Ground state of 19 particles with the Yukawa repulsion exp(−0.5r)/r in a 3D harmonic trap

19 identical classical particles move in 3 dimensions, each with the energy U = ρ²/2 at distance ρ from the centre. Each of the 171 pairs adds v = exp(−0.5r)/r, with r the straight-line distance. Enclose the lowest energy E₀ over all configurations.

Bounds, including the cost of any other n, are rounded outwards (lower ones down, upper ones up). Gaps come from the printed bounds, and shares of the gap are rounded so that they add up.

The tangent in r² at r = 2.34 gives v ≥ 0.27654 − 0.026282r² (rounded outwards). As Σ_pairs r² ≤ 19 Σρ², each particle is left with U − 0.499358ρ² ≥ 0, and E₀ ≥ 47.28.

The best of 600 numerical descents (point group D4d), with its particles grouped by ρ, and with distances and energies from the unrounded positions:
particles | ρ | nearest r | ΣU | Σv within
1 | 0 | 1.75 | 0 | 0
18 | 1.75 to 1.77 | 1.42 to 1.47 | 27.749 | 23.715
Pairs between rows add 4.261. The total, verified and rounded up, gives E₀ ≤ 55.725.

Let K(x, x′) = Σ_m K_m(ρ, ρ′) P_m(cos γ), with Legendre polynomials of the angle γ at the centre. If each K_m is a positive semidefinite form in a few functions of ρ, then Σ_ij K, with i = j included, is a sum of squares. Subtracting it and sharing the one-body terms among the pairs gives E₀ ≥ 171 min [v − 2K(x, x′) + W(x) + W(x′)] with W = [U − K(x, x)]/18. With functions adapted to the trial configuration above, a semidefinite program picks K at sampled positions, and the minimum is then bounded rigorously on small cells, and far out by the growth of U. Its dual, the relaxed optimum, is a pair distribution that no configuration need have. The table gives its (uncertified) particle count and mean ρ in zones cut midway between the rows above. Gaps are relative to 19a|v′(a)| = 11.2, with a = 1.42 the median nearest distance.
functions for m = 0, 1, … | relaxed optimum | lower bound | gap | seconds
3 1 1 | 0.88 at 0.37, 18.12 at 1.63 | 50.61 | 46% | 6.2
4 2 2 1 1 | 0.25 at 0.05, 18.75 at 1.69 | 54.994 | 6.5% | 6.4
4 3 2 2 1 1 1 | 1.13 at 0.15, 17.87 at 1.75 | 55.519 | 1.8% | 7.4
5 4 3 3 2 2 1 1 1 | 1.01 at 0.01, 17.99 at 1.76 | 55.647 | 0.70% | 9.3
6 4 4 3 3 2 2 2 1 1 1 0 1 | 1.01 at 0.02, 17.99 at 1.76 | 55.659 | 0.59% | 10

A harmonic costs nothing on a thin shell where its own sum vanishes. On the trial's largest row, the unrounded angles give Σ_ij P_m(cos γ) = 0, 0.001, 0, 0.18, 0.06, 1.08, 63.03, 39.34, 10.16, 11.48, 1.09, 10.32 for m = 1 to 12. Of the best kernel's gap of 0.066 (with shares from unrounded values), 22% is the trial's Σ_ij K, led by m = 4 (9%), m = 6 (5%) and m = 9 (4%). Passing from sampled positions to whole cells loses 13%, and the rest is pairs above the minimum.

The number n of particles with ρ < 0.875 is 1 in the trial and 1.01 in the best kernel's relaxed optimum. Once n is fixed, pairs with two, one or no particles there can have separate minima. For n = 1 a new kernel gives 18 × 0.325057 + 153 × 0.325581 ≥ 55.664. One more kernel is made for n = 0 and one for n = 2 to 19 together (34 s in all), and each n takes the best bound from any kernel, the earlier ones included:
n | E, at least
0 | 55.880
1 | 55.664
2 | 55.754
3 | 55.888
4 to 19 | 56.027
Every ground state thus has n = 1, and any other n costs at least 0.029 more. In all, 55.664 ≤ E₀ ≤ 55.725, a gap of 0.54% against the tangent's 75%.